Heat-bath dynamics of the 4-state Potts chain

Each site of an infinite chain has one of the colours a, b, c, d. A configuration's weight has a factor 2 for each pair of equal neighbours. At rate 1 each site is redrawn given all the others. Bound the generator's gap Δ in equilibrium.

All bounds are rounded outwards (lower ones down, upper ones up). The percentage width comes from the printed bounds, as does the percentage after “at least”, which is rounded down.

Minus the generator is H = Σhᵢ, with projectors hᵢ = 1 − (conditional average over site i). In each context, with a dot for that site, the odds of a:b:c:d are
4:1:1:1 in a·a
2:2:1:1 in a·b b·a
2:1:2:1 in a·c c·a
2:1:1:2 in a·d d·a
1:4:1:1 in b·b
1:2:2:1 in b·c c·b
1:2:1:2 in b·d d·b
1:1:4:1 in c·c
1:1:2:2 in c·d d·c
1:1:1:4 in d·d

Path coupling gives Δ ≥ κ if a one-site difference between two copies always heals faster, by κ, than it spreads. The difference heals at rate 1, and spreads at the total variation by which it shifts a neighbour's law. When the site beyond is a, b, c, d, that is:
difference | either side | worst total
a/b | 5/21, 5/21, 1/6, 1/6 | 10/21
a/c | 5/21, 1/6, 5/21, 1/6 | 10/21
a/d | 5/21, 1/6, 1/6, 5/21 | 10/21
b/c | 1/6, 5/21, 5/21, 1/6 | 10/21
b/d | 1/6, 5/21, 1/6, 5/21 | 10/21
c/d | 1/6, 1/6, 5/21, 5/21 | 10/21
So κ = 1 − 10/21 = 11/21.

H² is H plus anticommutators, and only nearby ones can be negative. They obey {hᵢ,hⱼ} ≥ −c(hᵢ + hⱼ), with c the largest canonical correlation below 1 between the two sites, given the rest. The leading cases, one for each nonzero value:
context | joint weights | c²
a··a | [[8,2,2,2], [2,2,1,1], [2,1,2,1], [2,1,1,2]] | (36x − 1)²(441x − 25) = 0, x = 25/441
a··b | [[4,4,2,2], [1,4,1,1], [1,2,2,1], [1,2,1,2]] | (36x − 1)(15876x² − 1269x + 25) = 0, x = 0.0447
So c ≤ 5/21: H² ≥ (1 − 2c)H gives Δ ≥ 11/21.

The transfer matrix on a, b, c, d is [[2,1,1,1], [1,2,1,1], [1,1,2,1], [1,1,1,2]]. From (x − 1)³(x − 5) = 0 its top eigenvalue is 5, with eigenvector (1, 1, 1, 1). So P(aa) = 1/10, P(ab) = 1/20, P(ac) = 1/20, P(ad) = 1/20, P(ba) = 1/20, P(bb) = 1/10, P(bc) = 1/20, P(bd) = 1/20, P(ca) = 1/20, P(cb) = 1/20, P(cc) = 1/10, P(cd) = 1/20, P(da) = 1/20, P(db) = 1/20, P(dc) = 1/20, P(dd) = 1/10.

Upper bounds. A test function Σₓe^(ikx)uₓ gives Δ ≤ f/S, its Dirichlet form over its variance, per site. Below, [w] is 1 where the string w occurs and 0 elsewhere. For u = [aa] at k = 0, f sums probability × rate × |change|² over one direction of each move that contributes: a(b→a)a 1/100 × 4/7 × 4; a(b→a)b 1/50 × 1/3 × 1; a(b→a)c 1/100 × 1/3 × 1; a(b→a)d 1/100 × 1/3 × 1; a(c→a)a 1/100 × 4/7 × 4; a(c→a)b 1/100 × 1/3 × 1; a(c→a)c 1/50 × 1/3 × 1; a(c→a)d 1/100 × 1/3 × 1; a(d→a)a 1/100 × 4/7 × 4; a(d→a)b 1/100 × 1/3 × 1; a(d→a)c 1/100 × 1/3 × 1; a(d→a)d 1/50 × 1/3 × 1; b(b→a)a 1/50 × 1/3 × 1; b(c→a)a 1/100 × 1/3 × 1; b(d→a)a 1/100 × 1/3 × 1; c(b→a)a 1/100 × 1/3 × 1; c(c→a)a 1/50 × 1/3 × 1; c(d→a)a 1/100 × 1/3 × 1; d(b→a)a 1/100 × 1/3 × 1; d(c→a)a 1/100 × 1/3 × 1; d(d→a)a 1/50 × 1/3 × 1. S is the Fourier sum of the covariances at all distances. The best few distinct bounds from each length of string, with k the best multiple of π/2 or π/3 for each u:
u | mean | covariance at distance 0, 1, … | k | S | f | Δ ≤
[a] | 1/4 | 3/16, 3/80, 3/400 | 0 | 9/32 | 121/700 | 0.615
[aa] | 1/10 | 9/100, 3/100, 3/500 | 0 | 33/200 | 26/175 | 208/231
[ab] | 1/20 | 19/400, −1/400, −1/2000 | π/3 | 8/175 | 37/525 | 37/24
Optimizing u on 2, 3, 4 sites (12, 48, 192 parameters, 0.2 s) gives Δ ≤ 0.6145, 0.6138, 0.6137 at k = 0.

Lower bounds. Let εₘ be the least nonzero level of m consecutive terms with the worst fixed boundary. Terms more than 1 apart commute, so their products are ≥ 0, and ‖h‖ ≤ 1. Squaring the block and adding its translates, as Knabe did, then gives Δ ≥ (mεₘ − 1)/(m − 1). Gosset and Mozgunov's weights j(m + 1 − j) on the terms give (25/21)(ε₄ − 1/5) at m = 4. A semidefinite program also finds a γ for which H² − γH splits into positive m-term pieces and positive distant products, so Δ ≥ γ.
m | largest matrix | εₘ ≥ | that boundary | Knabe | Gosset–Mozgunov | unknowns in the program | γ | seconds
2 | 16 | 16/21 | a…a | 11/21 | 11/21 | 96 | 0.589 | 0.1
3 | 64 | 0.6892 | a…a | 0.5338 | 0.540 | 1920 | 0.6102 | 3
4 | 256 | 0.6603 | a…a | 0.547 | 0.547 | – | not run | 0.5

So 0.6102 ≤ Δ ≤ 0.6137, a width of 0.57% of the upper bound. The level ε₄ exceeds Δ by at least 7.5%.